Bounds from closed walks for the mass-imbalanced Hubbard model on a chain with four-rings and four sites per cell at n = 1

Spin-½ electrons move on an infinite one-dimensional lattice with sites A, B, C and D in each cell. Each cell's bonds, with the far end's cell offset in brackets, are of three types:
  α: A–B, A–B(1)
  β: A–C, A–C(1)
  γ: B–D
Coordination numbers are 4 for A, 3 for B, 2 for C, and 1 for D.

  H = Σ_bonds [−t↑ T↑_ij − t↓ T↓_ij] + Σ_sites U d_i,

with T↑_ij = c†_i↑ c_j↑ + h.c., T↓_ij = c†_i↓ c_j↓ + h.c., n_i = n_i↑ + n_i↓ and d_i = n_i↑ n_i↓. Here t↑ = 1, t↓ = 0.6 and U = 5. There is n = 1 electron per site, with any magnetization, and e is the ground-state energy per site. What do closed walks prove about e and ⟨d⟩?

Bounds are rounded outwards (lower ones down, upper ones up). Gaps come from the printed bounds, as does the percentage after “at least”, which is rounded down.

The Langer–Mattis bound. The lattice is bipartite, with A and D on one side and B and C on the other, so averaging over particle–hole conjugation makes every ⟨n_iσ⟩ = ½. Then b_iσ = (2n_i,−σ − 1)c_iσ has {b, b†} = 1 and ⟨{c, b†}⟩ = 0, so c and b obey Pauli's principle as two orbitals would. Since d = (c†b + b†c)/4 + n_σ/2, H is quadratic in them apart from U/4 per site, and a level ε of the spin-up hopping matrix gives the block [[ε, 25/32], [25/32, 0]] for spin up and 0.6 times that for spin down, with U shared in the ratio of the hoppings. Filling the negative levels gives
  e ≥ 1.25 − avg √(0.64ε² + 1.5625),
where avg is the mean over that matrix's spectrum. The Fermi sea of the mean hopping in a staggered magnetic field ±Δ has ⟨d_i⟩ = ¼ − m_i², m_i being its staggered shift of ⟨n_i↑⟩. With |U|m² ≥ 2Δm − Δ²/|U|,
  e ≤ 1.25 + Δ²/5 − avg √(0.64ε² + Δ²).

At wave number k the levels solve ε⁴ − (5 + 4 cos k)ε² + 2 + 2 cos k = 0. Let w count the walks of j steps to each site. Then Σw², averaged over the start, is M_2j = avg ε^2j.
  From A, by j:
    1: 1 on B, C, B(1), C(1). Σw² = 4.
    2: 4 on A; 2 on A(−1), A(1); 1 on D, D(1). Σw² = 26.
    3: 7 on B, B(1); 6 on C, C(1); 2 on B(−1), C(−1), B(2), C(2). Σw² = 186.
    4: 26 on A; 17 on A(−1), A(1); 7 on D, D(1); 4 on A(−2), A(2); 2 on D(−1), D(2). Σw² = 1392.
    5: 50 on B, B(1); 43 on C, C(1); 23 on B(−1), B(2); 21 on C(−1), C(2); 4 on B(−2), C(−2), B(3), C(3). Σw² = 10702.
  From B, by j:
    1: 1 on A(−1), A, D. Σw² = 3.
    2: 3 on B; 2 on C; 1 on B(−1), C(−1), B(1), C(1). Σw² = 17.
    3: 7 on A(−1), A; 3 on D; 2 on A(−2), A(1); 1 on D(−1), D(1). Σw² = 117.
    4: 17 on B; 14 on C; 10 on B(−1), B(1); 9 on C(−1), C(1); 2 on B(−2), C(−2), B(2), C(2). Σw² = 863.
    5: 50 on A(−1), A; 23 on A(−2), A(1); 17 on D; 10 on D(−1), D(1); 4 on A(−3), A(2); 2 on D(−2), D(2). Σw² = 6587.
  From C, by j:
    1: 1 on A(−1), A. Σw² = 2.
    2: 2 on B, C; 1 on B(−1), C(−1), B(1), C(1). Σw² = 12.
    3: 6 on A(−1), A; 2 on A(−2), D, A(1); 1 on D(−1), D(1). Σw² = 86.
    4: 14 on B; 12 on C; 9 on B(−1), B(1); 8 on C(−1), C(1); 2 on B(−2), C(−2), B(2), C(2). Σw² = 646.
    5: 43 on A(−1), A; 21 on A(−2), A(1); 14 on D; 9 on D(−1), D(1); 4 on A(−3), A(2); 2 on D(−2), D(2). Σw² = 4978.
  From D, by j:
    1: 1 on B. Σw² = 1.
    2: 1 on A(−1), A, D. Σw² = 3.
    3: 3 on B; 2 on C; 1 on B(−1), C(−1), B(1), C(1). Σw² = 17.
    4: 7 on A(−1), A; 3 on D; 2 on A(−2), A(1); 1 on D(−1), D(1). Σw² = 117.
    5: 17 on B; 14 on C; 10 on B(−1), B(1); 9 on C(−1), C(1); 2 on B(−2), C(−2), B(2), C(2). Σw² = 863.
    6: 50 on A(−1), A; 23 on A(−2), A(1); 17 on D; 10 on D(−1), D(1); 4 on A(−3), A(2); 2 on D(−2), D(2). Σw² = 6587.
Carried on to j = 6, this gives M_2 = (4 + 3 + 2 + 1)/4 = 2.5, M_4 = (26 + 17 + 12 + 3)/4 = 14.5, M_6 = (186 + 117 + 86 + 17)/4 = 101.5, M_8 = (1392 + 863 + 646 + 117)/4 = 754.5, M_10 = 5782.5 and M_12 = 45173.5.

In x = ε², the square root has negative even derivatives and positive odd ones. So Gauss's quadrature overestimates its mean, and Radau's, with an extra node at x = 0, underestimates it.
  One Gauss node, at M_2: e ≥ 1.25 − √(0.64 × 2.5 + 1.5625) ≥ −0.5284.
  One Radau node, at M_4/M_2 = 5.8 with weight M_2²/M_4 = 25/58, and Δ = 2.2: 1.25 + 0.968 − (33/58) × 2.2 − (25/58)√(0.64 × 5.8 + 4.84) gives e ≤ −0.2942.
More nodes are zeros of the orthogonal polynomials P_(j+1) = εP_j − a_j P_(j−1), with a_j = 2.5, 3.3, 116/55, 1550/957, 78221/26970, ≈1.5133. Numbers marked ≈ are rounded from exact fractions, which the later steps use. Each sum is of weight × square root, and its bound is certified from unrounded values.
  Gauss, to M_6: 11x² − 87x + 58 = 0 at 0.73496 and 7.17413; 0.72589 × 1.42579 + 0.27411 × 2.48071 ≈ 1.71495, so e ≥ −0.4650.
  Radau, to M_8, Δ = 2.2: 87x² − 829x + 1276 = 0 at 1.93020 and 7.59854; 0.36442 × 2.20000 + 0.41096 × 2.46482 + 0.22462 × 3.11497 ≈ 2.51435, so e ≤ −0.2963.
  Gauss, to M_10: 930x³ − 11559x² + 34973x − 14222 = 0 at 0.47981, 4.01912 and 7.93010; 0.62570 × 1.36733 + 0.19649 × 2.03341 + 0.17781 × 2.57639 ≈ 1.71319, so e ≥ −0.4632.
  Radau, to M_12, Δ = 2.2: 7111x³ − 99144x² + 369952x − 266575 = 0 at 0.94256, 4.92625 and 8.07353; 0.21576 × 2.20000 + 0.46436 × 2.33307 + 0.16529 × 2.82715 + 0.15459 × 3.16339 ≈ 2.51438, so e ≤ −0.2963.
Walks of 16, 24 or 32 steps give −0.4631 ≤ e ≤ −0.2963, in <0.1 s. By Radau's rule the lower formula is at most −0.4630.

Anderson's bound instead spreads one cell of H − μN over equivalent terms of an operator h on the sites A0 C0 A1 B1 C1 D1, numbered from 1, and takes its lowest level over all particle numbers. Sites are named by position, so B1 is site B of cell 1. The best weights, at μ = 2.5, round to
  h = −0.7 T↓_14 − 0.5 T↓_34 − 0.18 T↓_12 − 0.6 T↓_15 − 0.42 T↓_35 − 0.6 T↓_46 − 1.15 T↑_14 − 0.85 T↑_34 − 0.29 T↑_12 − T↑_15 − 0.71 T↑_35 − T↑_46 + 3.99 d_1 + 1.01 d_3 + 5 d_4 − 0.1 d_2 + 5.1 d_5 + 5 d_6 − 2 n_1 − 0.5 n_3 − 2.5 n_4 + 0.05 n_2 − 2.55 n_5 − 2.5 n_6.
With 0, 1, 2, … electrons the lowest levels are about 0.00, −4.26, −7.32, −9.68, −11.18, −11.711, −11.710, −11.711, −11.17, −9.67, −7.32, −4.25, 0.00. The proved minimum gives e ≥ [−11.7109 + 2.5 × 4]/4 ≥ −0.4278. A separate certificate, not shown, has less rounded coefficients, and its own minimum over all particle numbers gives −0.4276.
Below, U varies, and the best bounds' gap is relative to |upper bound|.
U | Langer–Mattis | cluster | upper bound | gap
1.25 | −0.8051 | −0.8527 | −0.7356 | 9.4%
2.5 | −0.6499 | −0.6594 | −0.5050 | 29%
5 | −0.4631 | −0.4276 | −0.2963 | 44%
10 | −0.2843 | −0.2375 | −0.1565 | 52%
20 | −0.1546 | −0.1222 | −0.0795 | 54%
The cluster is better at U = 5, 10 and 20. At large U the two formulas tend to −3.2/|U| and −1.6/|U|.

At U = 5, a matrix-product state of bond dimension 100 improves the upper bound to −0.3629, so at least 39% of the gap between the two 32-step bounds lies on the upper side. Thus −0.4276 ≤ e ≤ −0.3629. The lower bound comes from the separate certificate for the cluster. Since e is concave in U with slope ⟨d⟩, the chord to U = 10 gives ⟨d⟩ ≥ (−0.2375 + 0.3629)/5 ≥ 0.025, and that to U = 2.5 gives ⟨d⟩ ≤ (−0.3629 + 0.6499)/2.5 ≤ 0.115. Uncertified, the lower formula's slope is 0.055, and the best trial state has 0.058.